Ground state of 12 particles with the Coulomb repulsion 1/r on a cone

12 identical classical particles lie on the cone z = ρ, ρ ≤ 1 (ρ is the distance from the z axis). Each of the 66 pairs adds v = 1/r, with r the straight-line distance. Enclose the lowest energy E₀ over all configurations.

Bounds, including the cost of any other n, are rounded outwards (lower ones down, upper ones up). Gaps come from the printed bounds, and shares of the gap are rounded so that they add up.

The tangent in r² at r = 1.48 gives v ≥ 1.0135 − 0.15424r² (rounded outwards). All points lie in a ball of squared radius 1, so Σ_pairs r² ≤ 144, and E₀ ≥ 44.6. A regular 12-gon at ρ = 1 has the distances 0.518, 1, 1.414, 1.732, 1.932, 2. Unrounded, they give v = 1.932, 1.000, 0.7071, 0.5774, 0.5176, 0.5000, so E₀ ≤ 59.81.

The best of 600 numerical descents (point group Cs), with its particles grouped by place on the meridian, and with distances and energies from the unrounded positions:
particles | ρ | z | azimuths φ (°) | nearest r | Σv within
1 | 0 | 0 | – | 0.577 | 0
1 | 0.408 | 0.408 | 19 | 0.577 | 0
10 | 1 | 1 | 0 38 76 111 147 182 217 252 287 323 | 0.6 to 0.64 | 38.6534
Pairs between rows add 1.7343 (1 with 2), 7.0711 (1 with 3), 8.5885 (2 with 3). The total, verified and rounded up, gives E₀ ≤ 56.048.

Let K(x, x′) = Σ_m K_m(s, s′) cos m(φ − φ′), s being the place on the meridian. If each K_m is a positive semidefinite form in a few functions of s, then Σ_ij K, with i = j included, is a sum of squares. Subtracting it and sharing the one-body terms among the pairs gives E₀ ≥ 66 min [v − 2K(x, x′) + W(x) + W(x′)] with W = −K(x, x)/11. With functions adapted to the trial configuration above, a semidefinite program picks K at sampled positions, and the minimum is then bounded rigorously on small cells that cover all positions. Its dual, the relaxed optimum, is a pair distribution that no configuration need have. The table gives its (uncertified) particle count and mean z in zones cut midway between the rows above. Gaps are relative to 12a|v′(a)| = 19.9, with a = 0.604 the median nearest distance.
functions for m = 0, 1, … | relaxed optimum | lower bound | gap | seconds
3 2 1 | 1 at ≈0, 0.01 at 0.44, 10.99 at 1 | 49.67 | 32% | 5.7
4 2 2 1 1 | 1.07 at ≈0, 0.07 at 0.51, 10.86 at 1 | 54.16 | 9.5% | 5.8
6 4 3 2 2 1 1 | 0.98 at ≈0, 0.56 at 0.38, 10.46 at 1 | 55.753 | 1.5% | 6.5
7 5 5 4 3 3 2 2 1 1 1 | 1 at ≈0, 1 at 0.41, 10 at 1 | 56.033 | 0.075% | 7.5
10 8 7 6 6 5 4 4 3 3 2 2 1 1 1 | 1 at ≈0, 1 at 0.41, 10 at 1 | 56.033 | 0.075% | 7.6

A harmonic costs nothing on a thin ring where its own sum vanishes. On the trial's largest row, the unrounded angles give Σ_ij cos m(φ − φ′) = 0.04, 0.01, 0.0007, 0.0002, 0.0002, 0.001, 0.01, 0.18, 3.12, 91.33, 5.42, 0.03, 0.002, 0.001 for m = 1 to 14. Of the best kernel's gap of 0.015 (with shares from unrounded values), 41% is the trial's Σ_ij K, led by m = 9 (18%), m = 1 (14%) and m = 8 (5%). Passing from sampled positions to whole cells loses 31%, and the rest is pairs above the minimum.

The number n of particles with z < 0.71875 is 2 in the trial and 2 in the best kernel's relaxed optimum. Once n is fixed, pairs with two, one or no particles there can have separate minima. For n = 2 a new kernel gives 1 × 0.625489 + 20 × 0.872778 + 45 × 0.843431 ≥ 56.035. One more kernel is made for n = 0 to 1 together and one for n = 3 to 12 together (21 s in all), and each n takes the best bound from any kernel, the earlier ones included:
n | E, at least
0 | 59.559
1 | 56.349
2 | 56.035
3 | 56.411
4 | 57.046
5 to 12 | 57.677
Every ground state thus has n = 2, and any other n costs at least 0.3 more. In all, 56.035 ≤ E₀ ≤ 56.048, a gap of 0.065% against the tangent's 58%.